4 + 4 + 3 unequal charges on the sphere S² with the long-range repulsion −r

11 classical particles lie on the unit sphere in ℝ³: 4 of kind A with charge q = 1, 4 of kind B with charge q = 2 and 3 of kind C with charge q = 4. A pair at chord distance r has the energy qq′ times −r. Enclose the lowest total energy E₀.

Bounds are rounded outwards (lower ones down, upper ones up). Unless stated otherwise, gaps come from the printed bounds, and shares of the gap are rounded so that they add up.

With t = x·y = 1 − r²/2, two unit charges have f(t) = −(2 − 2t)^(1/2). The zonal polynomials of S² are P₁ = t, P₂ = (3t² − 1)/2, P₃ = (5t³ − 3t)/2, P₄ = (35t⁴ − 30t² + 3)/8, … By the addition theorem, Σ_ij z_i z_j P_k(t_ij) ≥ 0 for any weights z.

First take z = q. Then any h = Σ c_k P_k ≤ f with c₁, c₂, … ≥ 0 gives E₀ ≥ [576c₀ − 68h(1)]/2, as Σq = 24 and Σq² = 68. That is the Delsarte–Yudin problem for M = 144/17 ≈ 8.471 equal particles. If their low multipoles vanished, a particle's partners would have Σ t^j = M⟨t^j⟩ − 1, with the uniform average ⟨t^j⟩, that is −1, 1.8235, −1, 0.6941, … The best h of degree m touches f at the nodes t of their Gauss or Radau rule, with weights w, and proves 34 Σ w f. The table uses the unrounded t and w.
m | t (w) | f(t) | lower bound
1 | −0.134 (7.47) | −1.506 | −382.50
2 | −1 (1.73), 0.127 (5.74) | −2.000, −1.321 | −375.52
3 | −0.708 (3.04), 0.260 (4.43) | −1.848, −1.216 | −374.284

A single h touches f at the same t for all pairs, whatever their charges. Instead give pairs of the kinds a and b their own h_ab = c_ab + Σ G_k[a, b] P_k ≤ f. If the matrices G_k are positive semidefinite, each multipole term T_k = ½ Σ_ij q_i q_j G_k[a_i, a_j] P_k(t_ij) is nonnegative, and E is a constant plus Σ_pairs qq′(f − h_ab) + Σ T_k. A certificate of degree 3, checked in interval arithmetic, is
h_AA = −1.34837 + 0.7805 P₁ + 0.1582 P₂ + 0.0584 P₃
h_AB = −1.34789 + 0.7724 P₁ + 0.1496 P₂ + 0.0458 P₃
h_AC = −1.35342 + 0.7492 P₁ + 0.1234 P₂ + 0.0253 P₃
h_BB = −1.34899 + 0.7646 P₁ + 0.1417 P₂ + 0.0361 P₃
h_BC = −1.35633 + 0.7415 P₁ + 0.1168 P₂ + 0.0198 P₃
h_CC = −1.36621 + 0.7192 P₁ + 0.0964 P₂ + 0.011 P₃
The G_k pass an exact positivity test, with determinants 3.1×10⁻⁹, 3.5×10⁻⁹, 3.2×10⁻¹⁰. The constant is qq′c_ab for each pair, less ½q² Σ_k G_k[a, a] for each particle:
E₀ ≥ 6 × (−1.34837) + 32 × (−1.34789) + 48 × (−1.35342) + 24 × (−1.34899) + 96 × (−1.35633) + 48 × (−1.36621) − 2 × 0.9971 − 8 × 0.9424 − 24 × 0.8266 = −373.72018.

Semidefinite programs give the best certificates. The middle columns are the dual optimum's nearest shell with at least 0.05 partners, as t (partners), and are uncertified.
degree | A around A | A around B | A around C | B around B | B around C | C around C | lower bound | seconds
1 | 0.047 (3) | 0.004 (4) | −0.105 (4) | −0.042 (3) | −0.155 (4) | −0.28 (2) | −382.17 | 0.06
2 | 0.395 (2.2) | 0.33 (3.74) | 0.16 (2.55) | 0.261 (2.28) | 0.081 (2.83) | −0.123 (2) | −375.13 | 0.1
3 | 0.635 (3) | 0.551 (1.84) | 0.239 (2.01) | 0.464 (1.57) | 0.162 (2.9) | −0.087 (1.56) | −373.712 | 0.1
4 | 0.709 (2.39) | 0.584 (1.36) | 0.276 (2.29) | 0.462 (2.23) | 0.177 (2.2) | −0.084 (1.87) | −373.566 | 0.2
5 | 0.746 (2.02) | 0.581 (1.95) | 0.335 (1.26) | 0.438 (1.76) | 0.206 (2.15) | −0.049 (1.98) | −373.4830 | 0.2
9 | 0.764 (1.49) | 0.592 (2.51) | 0.339 (0.74) | 0.469 (0.93) | 0.2 (2.4) | −0.035 (2) | −373.4703 | 0.4
16 | 0.764 (1.49) | 0.592 (2.52) | 0.339 (0.75) | 0.469 (0.93) | 0.199 (2.4) | −0.035 (2) | −373.4703 | 0.7

The best of 800 numerical descents (point group Cs) has its nearest pairs in these ranges (up to four in a row).
pairs | t (partners) | energy of all such pairs
A around A | 0.81 to 0.79 (1.5), 0.36 (1), 0.02 (0.5) | −5.53499
A around B | 0.62 to 0.57 (1.5), 0.5 to 0.49 (1), 0.1 (0.5), −0.05 (0.5) | −37.18557
A around C | 0.37 (0.67), −0.24 (0.67), −0.62 to −0.7 (2.67) | −79.86918
B around B | 0.52 (1), −0.28 (1), −0.36 (0.5), −0.43 (0.5) | −33.99064
B around C | 0.24 to 0.17 (2.33), −0.7 (0.67), −0.96 to −0.98 (1) | −148.04983
C around C | 0.001 to −0.04 (2) | −68.80938
So −373.4703 ≤ E₀ ≤ −373.4395. Relative to the correlation energy (the 34.77 saved over random positions), the gap is 2.4% with a single h of degree 3, and with matrices 25% at degree 1, 4.9% at 2, 0.78% at 3, 0.36% at 4, 0.13% at 5, 0.089% at 9 and 0.089% at 16.

From unrounded values, the last gap comes from T₆ (26%), T₅ (16%), f − h on AA pairs (10%), T₄ (7%) and other terms, each no larger (41% in all). In the degree-16 certificate, the top eigenvectors of G₁, G₂, …, times the charges, weight a C 3.8, 2.92, 1.45, −0.12 times as much as an A, against the charge ratio 4.